A few dressed operators in place of all of T1 and T2: 8 electrons in 8 orbitals of germene with its C–Ge bond stretched to 3.90 Å

Germene (CH₄Ge, SMILES C=[GeH2]), with its C–Ge bond stretched from 1.80 to 3.90 Å. Bond lengths in Å: C–H3, C–H4 1.08. We keep 8 electrons in 8 atom-centred combinations of RHF/def2-SVP orbitals, and freeze the other 34. They are 1 = sp(C→H3), 2 = s(H3), 3 = sp(C→H4), 4 = s(H4), 5 = sp(C), 6 = sp(Ge), 7 = p(C), 8 = p(Ge).

H = Σ h_pq E_pq + ½ Σ (pq|rs)(E_pq E_rs − δ_qr E_ps), where E_pq = a_p†a_q + b_p†b_q, and a and b annihilate up and down electrons. Our bounds are for this finite model, defined by these rounded integrals, with h_pq = h_qp, (pq|rs) = (qp|rs) = (rs|pq) and all others zero. Repulsion integrals under 8 were replaced by their mean field. All energies are in millihartree.
h11 = −3332, h22 = −2490, h33 = −3332, h44 = −2490, h55 = −3051, h66 = −1737, h77 = −3105, h88 = −1381, h12 = −400, h13 = −84, h14 = −77, h15 = −55, h16 = 5, h17 = 4, h18 = 2, h23 = −77, h24 = −52, h25 = −84, h26 = −9, h27 = −4, h28 = −5, h34 = −400, h35 = −55, h36 = 5, h37 = 4, h38 = 2, h45 = −84, h46 = −9, h47 = −4, h48 = −5, h56 = −19, h57 = 21, h58 = −15, h67 = 14, h68 = −76, h78 = 1
(11|11) = 810, (11|22) = 505, (11|33) = 642, (11|44) = 375, (11|55) = 540, (11|66) = 150, (11|77) = 609, (11|88) = 130, (22|22) = 801, (22|33) = 375, (22|44) = 261, (22|55) = 337, (22|66) = 130, (22|77) = 377, (22|88) = 114, (33|33) = 810, (33|44) = 505, (33|55) = 540, (33|66) = 150, (33|77) = 609, (33|88) = 130, (44|44) = 801, (44|55) = 337, (44|66) = 130, (44|77) = 377, (44|88) = 114, (55|55) = 624, (55|66) = 176, (55|77) = 532, (55|88) = 151, (66|66) = 437, (66|77) = 156, (66|88) = 348, (77|77) = 610, (77|88) = 134, (88|88) = 362
(12|12) = 16, (13|13) = 62, (15|15) = 45, (17|17) = 65, (25|25) = 11, (34|34) = 16, (35|35) = 45, (37|37) = 65, (45|45) = 11, (57|57) = 64, (68|68) = 62
(11|12) = 11, (11|13) = 23, (11|14) = 23, (11|15) = 30, (11|34) = −19, (11|35) = −33, (11|45) = 20, (11|68) = 12, (22|12) = 30, (22|13) = 19, (22|14) = 15, (22|15) = 23, (22|23) = −22, (22|24) = −8, (22|25) = −44, (22|35) = −31, (22|45) = 9, (22|68) = 8, (33|12) = −19, (33|13) = 23, (33|15) = −33, (33|23) = 23, (33|25) = 20, (33|34) = 11, (33|35) = 30, (33|68) = 12, (44|13) = 19, (44|14) = −22, (44|15) = −31, (44|23) = 15, (44|24) = −8, (44|25) = 9, (44|34) = 30, (44|35) = 23, (44|45) = −44, (44|68) = 8, (55|12) = −17, (55|13) = −47, (55|14) = 19, (55|15) = 15, (55|23) = 19, (55|25) = 26, (55|34) = −17, (55|35) = 15, (55|45) = 26, (55|68) = 18, (66|57) = −10, (77|12) = −9, (77|14) = 13, (77|15) = 14, (77|23) = 13, (77|25) = 12, (77|34) = −9, (77|35) = 14, (77|45) = 12, (77|68) = 12
(12|35) = −10, (13|15) = −17, (13|25) = −10, (13|35) = −17, (13|45) = −10, (14|15) = 10, (15|34) = −10, (15|35) = −27, (15|45) = 11, (17|37) = 30, (17|57) = 33, (23|35) = 10, (25|35) = 11, (37|57) = 33

Can we bound the energy E of the lowest singlet to within 1 with a few well-chosen sums of cubic operators? The variational 2-RDM (two-electron reduced density matrix) lower bound, or bootstrap, is a semidefinite program. Its unknowns are the one- and two-body moments (expectation values), and it minimizes ⟨H⟩ under conditions that the true state meets. The moments that it finds, the minimizer, need not be those of any state. They can be taken real, and averaged over spin rotations. We start with the sum rules ⟨N⟩ = 8, ⟨E_pq N⟩ = 8⟨E_pq⟩ and ⟨S²⟩ = 0, and with ⟨O†O⟩ ≥ 0 for every O that removes two electrons (the P condition), adds two (Q) or moves one (G). The three-index conditions T1 and T2 are large, so we impose them only on a few chosen operators, such as eigenvectors of their matrices at the current minimizer. Each can give a separate inequality, or a row of a small matrix, which covers their combinations too. At each step we try further conditions, shortlist them by their results, and from that list keep the cheapest that meets the target, or else the cheapest that gains at least half as much as the best.

For orbital 1, say, α1 = a1†a1, β1 = b1†b1, α1′ = 1 − α1, n1 = E11, m1 = 2 − n1, and S1 is its spin. A configuration lists the number of electrons in each orbital. The upper bound comes from a trial state, here the lowest singlet eigenvector, at −13778.16. Its main configurations, with their weights rounded down, are 11112200 30.9%, 11202200 13.9%, 20112200 13.9%, 02112200 8.4%, 11022200 8.4%, 20202200 5.6%. Numbers are computed in floating point unless they are called proved. Proved bounds are rounded outwards. Unproved energies and gains can be off by 1 in their last digit, as we round them so that they add up. Working uses the printed numbers, an expectation value given without working uses the unrounded moments, and a 0 may be a small number rounded.

Step 1. P, Q and G give −13790.89, which leaves a gap of 12.73. We show a few of the moments, rounded, in units of 10⁻³. We mostly pick ones that differ a lot from the trial state's, or that a test below depends on.
moment | meaning | trial state | minimizer
m5 | holes in sp(C) | 97 | 147
n7 | electrons in p(C) | 94 | 141
m5n8 | holes in sp(C) times electrons in p(Ge) | 11 | 78
n7n8 | electrons in p(C) times electrons in p(Ge) | 5 | 73
S1·S2 | spin correlation of sp(C→H3) and s(H3) | −433 | −447
E31 | an electron from sp(C→H3) to sp(C→H4) | 7 | 10
E15E35 | electrons from sp(C) to sp(C→H3) and from sp(C) to sp(C→H4) | 18 | 53
Against the trial state, the minimizer changes the terms of H that move no electrons by −7.9. Among the others, it saves most on moving an electron from sp(C→H3) to sp(C→H4) (−3.4), then two electrons from sp(C) to sp(C→H3) and sp(C→H4) (−1.9), then two electrons from sp(C→H3) and sp(C→H4) to p(C) (−1.7).

Erdahl's T1 condition is ⟨O†O + OO†⟩ ≥ 0 for any sum O of products of three annihilators. The three-body terms cancel. T2 is like T1, but for products of a creator followed by two annihilators.
We count one eigenvector for each spin multiplet, and mark the quartets with a star. T1's lowest eigenvalues are −13, −13, −11, −9.6, −9.6, −9.1, −8.3, −8.1, −7.8, −7.6, −6.9, −5.7, −5.6, −5.3. T2's lowest eigenvalues are −25, −23, −20, −19, −17, −17, −15, −15, −15, −14, −14, −14, −13, −13. The lowest eigenvector of T2 begins 0.31 a8†a8b6 + 0.30 b8†b8b6 + 0.28 a6†b6a6 − 0.28 a8†b8a8 − 0.27 a7†b8a5. These terms carry 42% of its weight, and on their own give ⟨O†O + OO†⟩ = 93, so the small terms are what makes it negative.

To find the numbered tests, we scan thousands of simple three-index inequalities at the minimizer, and pick a few that it breaks, favouring short ones with a large estimated gain.

(1) This tests the amplitude for moving two electrons from sp(C) to sp(C→H3) and sp(C→H4) with the T2 operators u = b5†a1a2, v = b3†a2a5 and w = b6†a1a6, writing (u,v) for ⟨u†v + vu†⟩.
(u,u) = ⟨α1α2β5′ + α1′α2′β5⟩ = ⟨1 − α1 − α2 − β5′ + α1α2 + α1β5′ + α2β5′⟩ = 1000 − 550 − 450 − 74 + 1 + 40 + 32 = −1, which is already impossible
(v,v) = ⟨α2β3′α5 + α2′β3α5′⟩ = ⟨α2 − α2β3 − α2α5′ + β3α5′⟩ = 450 − 256 − 35 + 40 = 199
(w,w) = ⟨α1α6β6′ + α1′α6′β6⟩ = ⟨α6′ − α1α6′ + α1β6′ − α6′β6′⟩ = 40 − 22 + 20 − 25 = 13
(u,v) = ⟨a1†b3†b5a5⟩ = 26
(u,w) = ⟨−a2†b6†b5a6⟩ = 3
(v,w) = 0
For O = 7u − v − w, (O,O) = 49(−1) + 199 + 13 − 14(26) − 14(3) + 2(0) = −243, which is impossible. The trial state gives 147.

T2′ extends T2 by letting each of its two squares add its own single annihilators, on any of the same orbitals, to O. Three sets in braces give the orbitals for each of O's three factors. Eigenvectors halfway to the trial state are taken at the mean of its moments and the minimizer's.
A condition's cost is its number of Lagrange multipliers: one for an equation or inequality, and r(r + 1)/2 for each spin block with r rows, which makes 6304 for P, Q and G. Its gain is the rise in the bound when we add it and solve again.
To search for good orbitals for a type of condition, we estimate the gains of many choices, solve with up to three of the most promising, and list the best. Other candidates may just take the orbitals of a numbered test. In all we solve with 12 conditions, and list 11.
condition | cost | gain
lowest T2 eigenvector | 1 | 0.32
(1) with any coefficients | 6 | 0.30
12 lowest T1 eigenvectors as separate inequalities | 12 | 1.72
12 lowest T2 eigenvectors as separate inequalities | 12 | 1.97
24 lowest T1 eigenvectors as separate inequalities | 24 | 1.89
12 lowest T1 eigenvectors halfway to the trial state as one matrix | 67 | 3.19
12 lowest T1 eigenvectors as one matrix | 78 | 2.38
12 lowest T2 eigenvectors as one matrix | 78 | 2.68
24 lowest T2 eigenvectors as one matrix | 256 | 3.13
T2 on {1,2,5}†{3,4}{4,5} | 276 | 1.62
T2′ on the commutators [H, a_p] | 300 | 0.00
We keep the 12 lowest T2 eigenvectors as separate inequalities, and the gap falls to 10.76.

Step 2. The unit is now 10⁻⁴.
moment | meaning | trial state | minimizer
m5 | holes in sp(C) | 970 | 1396
m5n8 | holes in sp(C) times electrons in p(Ge) | 107 | 576
m6n8 | holes in sp(Ge) times electrons in p(Ge) | 938 | 1201
S5·S8 | spin correlation of sp(C) and p(Ge) | −46 | −181
E35 | an electron from sp(C) to sp(C→H4) | 164 | 215

T1's lowest eigenvalues are −88, −79, −64, −56, −56, −53*, −52, −50, −48, −46, −44*, −44, −42, −41. T2's lowest eigenvalues are −148, −144, −116, −97, −93, −89, −85*, −85, −84, −80, −80, −75, −74, −73. The lowest eigenvector of T2 begins 0.45 a8†b8a8 − 0.40 a6†b8a6 − 0.39 b6†b8b6 + 0.25 a7†b8a5 + 0.25 b7†b8b5. These terms carry 64% of its weight, and on their own give ⟨O†O + OO†⟩ = 6002.

(2) This tests a diagonal element of T1 on sp(C), sp(Ge) and p(Ge), with u = a5a6a8.
(u,u) = ⟨α5α6α8 + α5′α6′α8′⟩ = ⟨α8 + α5′α6′ − α5′α8 − α6′α8⟩ = 402 + 63 − 204 − 287 = −26, which is impossible. The trial state gives 0.6.

We solve with 11 conditions, and list 10.
condition | cost | gain
lowest T1 eigenvector | 1 | 0.14
(2) alone | 1 | 0.12
12 lowest T1 eigenvectors as separate inequalities | 12 | 0.63
12 lowest T2 eigenvectors as separate inequalities | 12 | 2.11
24 lowest T1 eigenvectors as separate inequalities | 24 | 0.63
12 lowest T1 eigenvectors as one matrix | 58 | 0.98
12 lowest T2 eigenvectors as one matrix | 67 | 2.43
24 lowest T2 eigenvectors as one matrix | 220 | 2.74
12 lowest T2 eigenvectors in one matrix with those kept | 277 | 2.91
T1 on {2,4}{1,2,4}{1,3,4,5} | 328 | 0.68
We keep the 12 lowest T2 eigenvectors as separate inequalities, and the gap falls to 8.65.

Step 3.
moment | meaning | trial state | minimizer
S1·S2 | spin correlation of sp(C→H3) and s(H3) | −4330 | −4410
S5·S6 | spin correlation of sp(C) and sp(Ge) | −6 | −107
S7·S8 | spin correlation of p(C) and p(Ge) | −4 | −152
E15 | an electron from sp(C) to sp(C→H3) | 164 | 217
E15E25 | electrons from sp(C) to sp(C→H3) and from sp(C) to s(H3) | 189 | 373

T1's lowest eigenvalues are −92, −71, −70, −54, −53, −48, −46, −44, −44, −42*, −40, −37, −37*, −36. T2's lowest eigenvalues are −124, −114, −105, −98, −91, −85, −82*, −79, −79, −78, −77*, −75, −71, −71*. The lowest eigenvector of T2 begins 0.33 a8†b7a5 − 0.29 a6†b7a5 − 0.20 b6†b7b5 − 0.18 a8†a7b5 − 0.16 a8†b7a7. These terms carry 29% of its weight, and on their own give ⟨O†O + OO†⟩ = 23.

(3) This tests the amplitude for moving two electrons from sp(C) to sp(C→H3) and s(H3) with the T2 operators u = b5†a1a2, v = b5†a2a5 and w = b2†a2a5.
(u,u) = ⟨α1α2β5′ + α1′α2′β5⟩ = ⟨1 − α1 − α2 − β5′ + α1α2 + α1β5′ + α2β5′⟩ = 1
(v,v) = ⟨α2α5β5′ + α2′α5′β5⟩ = ⟨α5′ − α2α5′ + α2β5′ − α5′β5′⟩ = 157
(w,w) = ⟨α2β2′α5 + α2′β2α5′⟩ = ⟨α2 − α2β2 − α2α5′ + β2α5′⟩ = 2930
(u,v) = ⟨a1†a5 − a1†a5α2 − a1†a5β5′⟩ = 37
(u,w) = ⟨a1†b2†b5a5⟩ = 187
(v,w) = ⟨−b2†b5α2 + b2†b5α5′⟩ = −24
For O = 16u − 4v − w, (O,O) = 256(1) + 16(157) + 2930 − 128(37) − 32(187) + 8(−24) = −5214, which is impossible. The trial state gives 3950. Mixing in 5214/9164 ≈ 57% of the trial state would repair it, so alone it can close at most that much of the gap.

We solve with 11 conditions, and list 10.
condition | cost | gain
lowest T1 eigenvector | 1 | 0.09
lowest T2 eigenvector | 1 | 0.14
(3) alone | 1 | 0.04
12 lowest T1 eigenvectors as separate inequalities | 12 | 0.31
12 lowest T2 eigenvectors as separate inequalities | 12 | 0.52
12 lowest T1 eigenvectors halfway to the trial state as one matrix | 51 | 0.77
12 lowest T2 eigenvectors as one matrix | 58 | 0.70
12 lowest T1 eigenvectors as one matrix | 67 | 0.45
T1 on {1,7}{2,4}{1,3,5,7} | 355 | 0.36
12 lowest T2 eigenvectors in one matrix with those kept | 567 | 1.53
We keep the 12 lowest T1 eigenvectors halfway to the trial state as one matrix, and the gap falls to 7.88.

Step 4.
moment | meaning | trial state | minimizer
S1·S2 | spin correlation of sp(C→H3) and s(H3) | −4330 | −4402
S2·S5 | spin correlation of s(H3) and sp(C) | −7 | −37
S5·S8 | spin correlation of sp(C) and p(Ge) | −46 | −199
S7·S8 | spin correlation of p(C) and p(Ge) | −4 | −145
E71E75 | electrons from sp(C→H3) to p(C) and from sp(C) to p(C) | −8 | −168
Against the trial state, the minimizer changes the terms of H that move no electrons by −4.9. Among the others, it saves most on moving two electrons from sp(C→H3) and sp(C) to p(C) (−1.1), then two electrons from sp(C→H4) and sp(C) to p(C) (−1.1), then an electron from sp(C) to sp(C→H4) (−1.0).

T1's lowest eigenvalues are −72, −61, −60, −51, −46*, −46, −45, −43, −43*, −35, −34, −33, −30, −29. T2's lowest eigenvalues are −106, −95, −81, −80, −78, −75, −73, −72, −72, −67, −64, −63, −62, −61*. The lowest eigenvector of T2 begins 0.20 a5†b5a5 + 0.20 a8†a7b5 + 0.19 a7†a7b5 + 0.17 b4†b5b2 + 0.17 b2†b5b4. These terms carry 17% of its weight, and on their own give ⟨O†O + OO†⟩ = 515.

(4) This tests the amplitude for moving two electrons from sp(C) to sp(C→H3) and sp(C→H4) with the T2 operators u = b5†a1a2, v = b5†a2a5 and w = b3†a2a5.
(u,u) = ⟨α1α2β5′ + α1′α2′β5⟩ = ⟨1 − α1 − α2 − β5′ + α1α2 + α1β5′ + α2β5′⟩ = 1
(v,v) = ⟨α2α5β5′ + α2′α5′β5⟩ = ⟨α5′ − α2α5′ + α2β5′ − α5′β5′⟩ = 199
(w,w) = ⟨α2β3′α5 + α2′β3α5′⟩ = ⟨α2 − α2β3 − α2α5′ + β3α5′⟩ = 1977
(u,v) = ⟨a1†a5 − a1†a5α2 − a1†a5β5′⟩ = 42
(u,w) = ⟨a1†b3†b5a5⟩ = 136
(v,w) = ⟨−b3†b5α2 + b3†b5α5′⟩ = −43
For O = 13u − 3v − w, (O,O) = 169(1) + 9(199) + 1977 − 78(42) − 26(136) + 6(−43) = −3133, which is impossible. The trial state gives 2276. So alone it can close at most 3133/5409 ≈ 58% of the gap.

We solve with 11 conditions, and list 10.
condition | cost | gain
lowest T2 eigenvector | 1 | 0.12
(4) alone | 1 | 0.04
12 lowest T1 eigenvectors as separate inequalities | 12 | 0.33
12 lowest T2 eigenvectors as separate inequalities | 12 | 0.40
12 lowest T1 eigenvectors halfway to the trial state as one matrix | 51 | 0.50
12 lowest T1 eigenvectors as one matrix | 58 | 0.41
12 lowest T2 eigenvectors as one matrix | 78 | 0.61
T1 on {7}{1,3,5}{2,4,5} | 189 | 0.26
12 lowest T1 eigenvectors in one matrix with those kept | 205 | 0.62
12 lowest T2 eigenvectors in one matrix with those kept | 631 | 1.25
We keep the 12 lowest T2 eigenvectors in one matrix with those kept, and the gap falls to 6.63.

Step 5.
moment | meaning | trial state | minimizer
m5 | holes in sp(C) | 970 | 1349
m6n8 | holes in sp(Ge) times electrons in p(Ge) | 938 | 1172
S7·S8 | spin correlation of p(C) and p(Ge) | −4 | −139
E31 | an electron from sp(C→H3) to sp(C→H4) | 72 | 93
E76 | an electron from sp(Ge) to p(C) | −788 | −955

T1's lowest eigenvalues are −55, −45, −43, −37, −34, −34, −31, −30, −29, −29*, −26*, −25, −25, −24. T2's lowest eigenvalues are −63, −62, −59, −56, −53*, −53, −51, −50, −49, −47, −46, −45, −44, −43.

(5) This tests the amplitude for moving an electron from sp(Ge) to p(C) with the T1 operators u = a6a8b8, v = a6b6a8 and w = a7a8b8.
(u,u) = ⟨α6α8β8 + α6′α8′β8′⟩ = ⟨α6′ − α6′α8 − α6′β8 + α8β8⟩ = 352 − 282 − 304 + 246 = 12
(v,v) = ⟨α6β6α8 + α6′β6′α8′⟩ = ⟨α8 + α6′β6′ − α6′α8 − β6′α8⟩ = 393 + 245 − 282 − 304 = 52
(w,w) = ⟨α7α8β8 + α7′α8′β8′⟩ = ⟨1 − α7 − α8 − β8 + α7α8 + α7β8 + α8β8⟩ = 10000 − 644 − 393 − 393 + 30 + 123 + 246 = 8969
(u,v) = ⟨b8†b6α6′ − b8†b6α8⟩ = 7 − 17 = −10
(u,w) = ⟨−a7†a6 + a7†a6α8 + a7†a6β8⟩ = −(−477) + (−12) + (−35) = 430
(v,w) = ⟨−a7†b8†b6a6⟩ = −9
For O = 20u + 3v − w, (O,O) = 400(12) + 9(52) + 8969 + 120(−10) − 40(430) − 6(−9) = −4109, which is impossible. The trial state gives 1949.

We solve with 11 conditions, and list 10.
condition | cost | gain
lowest T2 eigenvector | 1 | 0.04
(5) with any coefficients | 6 | 0.04
12 lowest T1 eigenvectors as separate inequalities | 12 | 0.16
12 lowest T2 eigenvectors as separate inequalities | 12 | 0.22
12 lowest T1 eigenvectors as one matrix | 58 | 0.23
12 lowest T1 eigenvectors halfway to the trial state as one matrix | 58 | 0.34
12 lowest T2 eigenvectors as one matrix | 67 | 0.37
T2 on {1,2,3,4,5}†{4}{3,4} | 135 | 0.11
12 lowest T1 eigenvectors in one matrix with those kept | 205 | 0.38
12 lowest T2 eigenvectors in one matrix with those kept | 1084 | 0.71
We keep the 12 lowest T2 eigenvectors as one matrix, and the gap falls to 6.26.

Step 6.
moment | meaning | trial state | minimizer
m5 | holes in sp(C) | 970 | 1368
S1·S2 | spin correlation of sp(C→H3) and s(H3) | −4330 | −4382
S3·S4 | spin correlation of sp(C→H4) and s(H4) | −4330 | −4383
S7·S8 | spin correlation of p(C) and p(Ge) | −4 | −125
E31 | an electron from sp(C→H3) to sp(C→H4) | 72 | 96

T1's lowest eigenvalues are −45, −34, −31, −28*, −28, −26, −24, −23*, −22, −21, −20, −19, −18*, −18. T2's lowest eigenvalues are −54, −53, −50, −48, −46, −44, −44*, −43, −43, −41, −41, −39, −39, −38. The lowest eigenvector of T2 begins 0.36 a8†b7a5 − 0.31 a8†a7b5 − 0.22 a8†b7a7 − 0.22 a6†b7a5 − 0.20 b6†b7b5. These terms carry 36% of its weight, and on their own give ⟨O†O + OO†⟩ = 29.

(6) This tests the amplitude for moving two electrons from sp(C→H3) and s(H3) to sp(C→H4) and s(H4) with the T1 operators u = a1a2a7 and v = a3a4a7.
(u,u) = ⟨α1α2α7 + α1′α2′α7′⟩ = ⟨1 − α1 − α2 − α7 + α1α2 + α1α7 + α2α7⟩ = 10000 − 5495 − 4498 − 660 + 8 + 353 + 285 = −7, which is already impossible
(v,v) = ⟨α3α4α7 + α3′α4′α7′⟩ = ⟨1 − α3 − α4 − α7 + α3α4 + α3α7 + α4α7⟩ = 10000 − 5496 − 4498 − 660 + 8 + 353 + 285 = −8, which is already impossible
(u,v) = ⟨a3†a4†a2a1⟩ = −1
For O = u + v, (O,O) = −7 + (−8) + 2(−1) = −17, which is impossible. The trial state gives 3.5. So alone it can close at most 17/20.5 ≈ 83% of the gap.

We solve with 11 conditions, and list 10.
condition | cost | gain
lowest T2 eigenvector | 1 | 0.03
(6) alone | 1 | 0.03
12 lowest T1 eigenvectors as separate inequalities | 12 | 0.17
12 lowest T2 eigenvectors as separate inequalities | 12 | 0.17
24 lowest T1 eigenvectors as separate inequalities | 24 | 0.21
12 lowest T1 eigenvectors as one matrix | 58 | 0.21
12 lowest T2 eigenvectors as one matrix | 67 | 0.23
12 lowest T1 eigenvectors in one matrix with those kept | 205 | 0.30
T1 on {7}{1,3,5}{2,4,5,8} | 342 | 0.09
12 lowest T2 eigenvectors in one matrix with those kept | 1659 | 0.82
We keep the 12 lowest T2 eigenvectors in one matrix with those kept, and the gap falls to 5.44.

We stop here, at our limit of six steps.

These six additions cost 2432, and fall short of the target. Leaving out each addition in turn would lose 0.00, 0.00, 0.57, 0.00, 0.00 and 0.82. For comparison, P, Q and G would leave 3.92 with all of T1 at a cost of 15792, or 0.17 with all of T2′ at a cost of 164856.

For the conditions that we kept, the Lagrange multipliers write H as a constant plus terms with nonnegative expectation values (a sum-of-squares certificate, too long to print). Rounding them and the trial state, checking in exact arithmetic and rounding the result outwards proves −13783.60 ≤ E ≤ −13778.15.
Evaluating the certificate in the trial state shows where the remaining gap is, rounded so as to add up: 0.84 in P, 0.30 in Q, 1.59 in G, 0.23 in step 3's addition and 2.48 in step 6's addition. The other conditions have under 0.01 each.